A lower bound on the ¹P° energy of Ag⁴¹⁺ from three moments of the distance between electrons

In Ag⁴¹⁺, N = 6 electrons move around a fixed nucleus of charge Z = 47. In atomic units their nonrelativistic Hamiltonian is H = Σ h_i + Σ 1/r_ij, with h = −½∇² − Z/r and the second sum over the 15 pairs. We bound E, the lowest energy with total spin S = 0, orbital angular momentum L = 1 and odd parity, in the continuum and not just in a basis set. H conserves those and the z components of S and L, so we fix them all. States and levels of H always mean those of this sector. Working is shown rounded, but the final bounds have been verified in interval arithmetic from the exact integrals. Bounds on E are rounded outwards, and the windows between them come from the printed numbers. Some other working uses unrounded values, so its last digits may not match, and a number printed as zero may only be small.

Shells and pairs
The levels of h are −Z²/2n², which is −1104.5 for the K shell (1s) and −276.125 for the L shell (2s and 2p). Call everything orthogonal to them external, or X. There h ≥ −Z²/18 = −122.7. The lowest occupation of the shells is K²L⁴, with a one-electron energy of −(3/2)Z² = −3313.5. Its only ¹P° term comes from the configuration 1s² 2s 2p³.

The mean of any function of r₁₂ in a pair state is a combination of the direct and exchange radial integrals F^k and G^k of its k-th Legendre component. For Z = 1 these are:
integral | r₁₂ | 1/r₁₂ | 1/r₁₂²
F⁰(1s,1s) | 35/16 | 5/8 | 2/3
F⁰(1s,2s) | 1007/162 | 17/81 | 0.09007
G⁰(1s,2s) | −896/19683 | 16/729 | 512/10935
F⁰(1s,2p) | 2549/486 | 59/243 | 0.08833
G¹(1s,2p) | −896/2187 | 112/2187 | 256/3645
F⁰(2s,2s) | 2167/256 | 77/512 | 4/105
F⁰(2s,2p) | 2001/256 | 83/512 | 17/420
G¹(2s,2p) | −837/256 | 45/512 | 3/56
F⁰(2p,2p) | 1815/256 | 93/512 | 11/210
F²(2p,2p) | −165/256 | 45/512 | 2/21

They scale as 1/Z, Z and Z². Here are the pair states at Z = 47, with the mean number of pairs that the ¹P° term has in each.
pair | number | integrals | ⟨r₁₂⟩ | ⟨1/r₁₂⟩ | ⟨1/r₁₂²⟩
1s² ¹S | 1 | F⁰ | 0.04654 | 29.38 | 1473
1s2s ¹S | 1/2 | F⁰ + G⁰ | 0.1313 | 10.90 | 302.4
1s2s ³S | 3/2 | F⁰ − G⁰ | 0.1332 | 8.833 | 95.53
1s2p ¹P° | 3/2 | F⁰ + (1/3)G¹ | 0.1087 | 12.21 | 246.8
1s2p ³P° | 9/2 | F⁰ − (1/3)G¹ | 0.1145 | 10.61 | 143.4
2s² ¹S | 0 | F⁰ | 0.1801 | 7.068 | 84.15
2s2p ¹P° | 3/2 | F⁰ + (1/3)G¹ | 0.1431 | 8.996 | 128.9
2s2p ³P° | 3/2 | F⁰ − (1/3)G¹ | 0.1895 | 6.242 | 49.97
2p² ¹S | 2/3 | F⁰ + (2/5)F² | 0.1454 | 10.19 | 199.9
2p² ³P | 3/2 | F⁰ − (1/5)F² | 0.1536 | 7.711 | 73.63
2p² ¹D | 5/6 | F⁰ + (1/25)F² | 0.1503 | 8.702 | 124.1
The pairs 2s² ¹S and 2p² ¹S have the same symmetry. The element between them, −G¹(2s,2p)/√3, is 0.04016 for r₁₂ and −2.385 for 1/r₁₂.

The upper bound
Summed over the pairs, the repulsion is 29.38 + (1/2)·10.90 + (3/2)·8.833 + (3/2)·12.21 + (9/2)·10.61 + (3/2)·8.996 + (3/2)·6.242 + (2/3)·10.19 + (3/2)·7.711 + (5/6)·8.702 = 162.6, so the hydrogenic state has the energy −3150.9. With Z − q in place of Z in its orbitals, it has −(3/2)(Z² − q²) + 3.460(Z − q). That is least at q = 1.15, and gives E ≤ −3152.8. Hydrogenic orbitals with the separate charges 46.6 for 1s, 45.3 for 2s and 44.4 for 2p, made orthogonal in order of n, give E ≤ −3154.2.

A first lower bound
Bazley's inequality says that 1/r₁₂ ≥ Π(Π r₁₂ Π)⁻¹Π for any projector Π on pair states. For each pair we may choose Π according to where the other electrons are, since that commutes with everything that acts on the pair. Take Π to project on the KK, KL or LL pair states, whichever makes the number of K electrons 2. The resulting Hamiltonian conserves the occupation of the shells. With two K electrons, each pair within the K and L shells keeps a repulsion of 1/⟨r₁₂⟩. The exception is 2s² ¹S with 2p² ¹S, whose 2 × 2 matrix has to be inverted. That gives them 5.917 and 7.331, with −1.635 between them. All other pairs keep nothing.

In K²L⁴ the repulsion kept is 21.49 + (1/2)·7.617 + (3/2)·7.506 + (3/2)·9.201 + (9/2)·8.734 + (3/2)·6.987 + (3/2)·5.277 + (2/3)·7.331 + (3/2)·6.511 + (5/6)·6.653 = 128.3, which gives an energy of −3185.2. In K²L³X, the K and L electrons must have spin 1/2. Of such terms, 1s² 2s² 2p with 1s² 2p³ ²P° keeps the least repulsion, 21.49 + 7.617 + 3·7.506 + (1/2)·9.201 + (3/2)·8.734 + 5.917 + (1/2)·6.987 + (3/2)·5.277 = 86.6 in 1s² 2s² 2p, likewise 94.8 in 1s² 2p³, and −1.3 between them. The lower eigenvalue of that matrix is 86.4. In the same way, each other occupation that occurs in the sector has a floor under its energy.
occupation | one-electron energy ≥ | lowest term | repulsion kept | floor
K²L³X | −3160.1 | 1s² 2s² 2p with 1s² 2p³ ²P° | 86.4 | −3073.7
K²L²X² | −3006.7 | 1s² 2s² with 1s² 2p² ¹S | 57.2 | −2949.5
KL⁵ | −2485.1 | – | 0 | −2485.1
KL⁴X | −2331.7 | – | 0 | −2331.7
KL³X² | −2178.3 | – | 0 | −2178.3
L⁶ | −1656.8 | – | 0 | −1656.8
L⁵X | −1503.3 | – | 0 | −1503.3
L⁴X² | −1349.9 | – | 0 | −1349.9
Of the remaining occupations that symmetry doesn't rule out, K²LX³ has the lowest floor, −2816.7.
Every floor is higher, so E ≥ −3185.3.

Spending the spare energy
The other occupations have energy to spare, and we can trade it for more repulsion in the lowest one. Write V = 1/r₁₂, W = Π(Π r₁₂ Π)⁻¹Π and Q = 1 − Π. Bazley's inequality loses Δ = ΠVΠ − W. For any operator Y, expanding (1 − r₁₂Y)†V(1 − r₁₂Y) ≥ 0 gives V ≥ Y + Y† − Y†r₁₂Y. With Y = (1 − τ)W + τVΠ, that is V ≥ ΠVΠ − (1 − τ)²Δ + τ(QVΠ + ΠVQ). The last term takes the pair out of Π, and we remove it by completing a square with any κ > 0:
V ≥ ΠVΠ − (1 − τ)²Δ − τ²σ²/κ − κQ, where σ² = ΠV²Π − (ΠVΠ)².
The best τ is Δκ/(Δκ + σ²), which recovers τΔ. In return, a pair that is outside Π now attracts with strength κ. We use this only where the other electrons' shells are those of K²L⁴ less a pair in Π, with its own κ and τ for KK, KL and LL pairs, and keep Bazley's inequality elsewhere.

For example, 1s2p ³P° has Δ = 10.61 − 1/0.1145 = 1.88 and σ² = 143.4 − 10.61² = 30.8. For small κ a class of pairs recovers about κΔ²/σ². Summed over the pairs:
pairs | Δ | σ² | Δ²/σ²
KK | 7.89 | 610 | 0.10
KL | 16.6 | 403 | 0.68
LL | 9.87 | 210 | 0.46

Each other occupation pays for every pair whose removal leaves the same shells as removing a pair from K²L⁴. Its spare energy, the height of its floor above −3185.2, has to cover both that payment and the gain in the bound.
occupation | spare energy | payment
K²L³X | 111.6 | 2κ_KL + 3κ_LL
K²L²X² | 235.7 | κ_LL
KL⁵ | 700.1 | 5κ_KK + 10κ_KL
KL⁴X | 853.5 | κ_KK + 4κ_KL
KL³X² | 1007 | κ_KL
L⁶ | 1528 | 15κ_KK
L⁵X | 1682 | 5κ_KK
L⁴X² | 1835 | κ_KK

The occupation with the least to spare for each payment is K²L³X. A unit of its spare energy buys at first 0.68/2 = 0.34 from KL pairs or 0.46/3 = 0.15 from LL pairs. It pays nothing for KK pairs, so only the other occupations limit κ_KK. We optimize the prices in several forms, to two digits, and note which occupation has the least left over.
form | κ_KK | κ_KL | κ_LL | least left over | gain
all equal | 19 | 19 | 19 | K²L³X | 13.5
only KK pairs | 100 | 0 | 0 | L⁶ | 4.4
only KK and KL pairs | 45 | 46 | 0 | KL⁵ | 13.8
only KK and LL pairs | 100 | 0 | 33 | K²L³X | 10.5
all free | 84 | 26 | 14 | K²L³X | 16.6

The proof
KK pairs: σ²/κ is 610/84 = 7.26, so take τ = 0.52 ≈ 7.89/(7.89 + 7.26). The loss is 0.48²·7.89 + 0.52²·7.26 = 3.78.
KL pairs: σ²/κ is 403/26 = 15.5, so take τ = 0.52 ≈ 16.6/(16.6 + 15.5). The loss is 0.48²·16.6 + 0.52²·15.5 = 8.02.
LL pairs: σ²/κ is 210/14 = 15.0, so take τ = 0.40 ≈ 9.87/(9.87 + 15.0). The loss is 0.60²·9.87 + 0.40²·15.0 = 5.96.
So K²L⁴ keeps a repulsion of 162.6 − 17.8 = 144.8, for an energy of −3168.7. After paying, the lowest other floors are −3073.7 − 2·26 − 3·14 = −3167.7 for K²L³X, −2485.1 − 5·84 − 10·26 = −3165.1 for KL⁵ and −2949.5 − 14 = −2963.5 for K²L²X².

Result
−3168.7 ≤ E ≤ −3154.2. The window of 14.5 is 8.9% of the hydrogenic state's repulsion, where Bazley's inequality alone left 31.1.